13 particles with the Riesz repulsion 1/r² in a periodic 3D cell

13 identical classical particles lie in a periodic cell of volume 13, which is a 2 : 2 : 1 box. They and their images interact by v(r) = 1/r², in a uniform neutralizing background. Enclose e₀, the least value of the energy per particle e.

Bounds, including those on the frustration, are rounded outwards (lower ones down, upper ones up). Gaps come from the printed bounds.

The edges are 2.962, 2.962, 1.481, and the wave exp(2πik·x) with indices (n₁ n₂ n₃) has k² = q/8.776, where q = n₁² + n₂² + 4n₃². Take Ewald's split v = s + w with s = ∫ exp(−τr²) dτ over τ > π, and let a hat denote the Fourier transform. Then e = b + ½ Σ s(r) + ½ Σ m ŵ(k). The first sum is over a particle's partners and images, averaged over particles, and the second over k ≠ 0, with m = |Σ exp(2πik·x)|²/169. The constant is b = [−ŝ(0) − w(0)]/2 = −4.71239. Both sums are nonnegative, and a particle's own images give 0.000463, so e₀ ≥ −4.712.

A Bravais lattice fits if its reciprocal basis has integer indices with determinant ±13. The best found are:
basis | q | first three r (partners) | ½ Σ s | ½ Σ m ŵ | e, at most
(2 −1 −1) (1 2 −1) (2 2 1) | 9, 9, 12 | 0.919 (2), 1.162 (6), 1.232 (4) | 0.1278 | 0.1063 | −4.4782
(0 2 −1) (2 1 1) (3 −2 0) | 8, 9, 13 | 0.94 (2), 1.069 (2), 1.145 (2) | 0.12607 | 0.11207 | −4.4742
(0 2 −1) (1 2 1) (3 −1 0) | 8, 9, 10 | 0.967 (2), 0.993 (2), 1.075 (2) | 0.1339 | 0.1192 | −4.4592
(1 −1 −1) (3 1 0) (0 3 −1) | 6, 10, 13 | 0.853 (2), 1 (2), 1.145 (2) | 0.2032 | 0.1852 | −4.323
The best of 304 numerical descents is lower by 0.0051. A particle's nearest partners average 0.15 at 0.96, 0.62 at 0.97, 1.38 at 0.99–1.00, 2.15 at 1.04–1.05, 0.62 at 1.07 and 0.31 at 1.10, and its verified energy gives e₀ ≤ −4.4833.

Following Delsarte and Yudin, move a function g(x) = Σ g_k cos(2πk·x)/13 from the first sum to the second. Both stay nonnegative if g lies below s summed over images and g_k ≥ −ŵ(k), and the bound rises by [g₀ − g(0)]/2. Linear programs find g, and Taylor bounds on boxes prove the inequality. Gaps are relative to the 0.229 between b and the upper bound. Unused waves have g_k = 0, so their ½ Σ m ŵ is dropped, which is listed for the best trial on the same scale. The relaxed (dual) optimum can give an unused wave an impossible m ≤ −0.002, and the first with k² < 5.5 is named.
q up to | waves | lower bound | gap | dropped | violated | seconds
2 | 8 | −4.691 | 91% | 48% | m(0 0 1) = −0.85 | 0.2
6 | 38 | −4.624 | 61% | 42% | m(2 0 1) = −0.059 | 0.3
10 | 78 | −4.5635 | 35% | 11% | m(3 2 1) = −0.14 | 0.3
21 | 224 | −4.5227 | 17% | under 0.1% | m(4 2 1) = −0.29 | 0.5
32 | 376 | −4.5182 | 15% | under 0.1% | m(0 0 3) = −0.023 | 1.1
42 | 598 | −4.5178 | 15% | under 0.1% | m(6 3 0) = −0.055 | 1.8
So −4.5178 ≤ e₀ ≤ −4.4833.

Some waves of the best certificate, with m averaged over those related by symmetry (uncertified; 0 means zero within the solvers' tolerance):
indices | number | q | k | ŵ | ŵ + g_k | m, relaxed | m, trial
(1 0 0) | 4 | 1 | 0.338 | 3.70 | 3.82 | 0 | 7×10⁻⁵
(1 1 0) | 4 | 2 | 0.477 | 1.52 | 1.57 | 0 | 0.00032
(0 0 1) | 2 | 4 | 0.675 | 0.422 | 0.363 | 0 | 0.0059
(2 0 0) | 4 | 4 | 0.675 | 0.422 | 0.394 | 0 | 0.0003
(1 0 1) | 8 | 5 | 0.755 | 0.243 | 0.176 | 0 | 0.0011
(2 1 0) | 8 | 5 | 0.755 | 0.243 | 0.202 | 0 | 0.0047
(1 1 1) | 8 | 6 | 0.827 | 0.145 | 0.0836 | 0 | 0.0070
(2 0 1) | 8 | 8 | 0.955 | 0.0550 | 0.0076 | 0 | 0.010
(2 2 0) | 4 | 8 | 0.955 | 0.0550 | 0.019 | 0 | 0.026
(2 1 1) | 16 | 9 | 1.013 | 0.0346 | 0 | 0.18 | 0.17
(3 0 0) | 4 | 9 | 1.013 | 0.0346 | 0 | 0.11 | 0.23
(3 1 0) | 8 | 10 | 1.067 | 0.0219 | 0 | 0.087 | 0.057
(2 2 1) | 8 | 12 | 1.169 | 0.00908 | 0 | 0.61 | 0.52
(3 0 1) | 8 | 13 | 1.217 | 0.00589 | 0 | 0.096 | 0.0070
(3 2 0) | 8 | 13 | 1.217 | 0.00589 | 0 | 0.046 | 0.017
(3 1 1) | 16 | 14 | 1.263 | 0.00385 | 0.00053 | 0 | 0.053
Over all waves, and from unrounded values, the trial's ½ Σ (ŵ + g_k) m is 51% of the gap, with 11% from (2 1 0), and its pairs' s − g is the rest.

The infinite fcc crystal has e = −4.5372. This cell provably frustrates it, by between 0.019 and 0.054 per particle.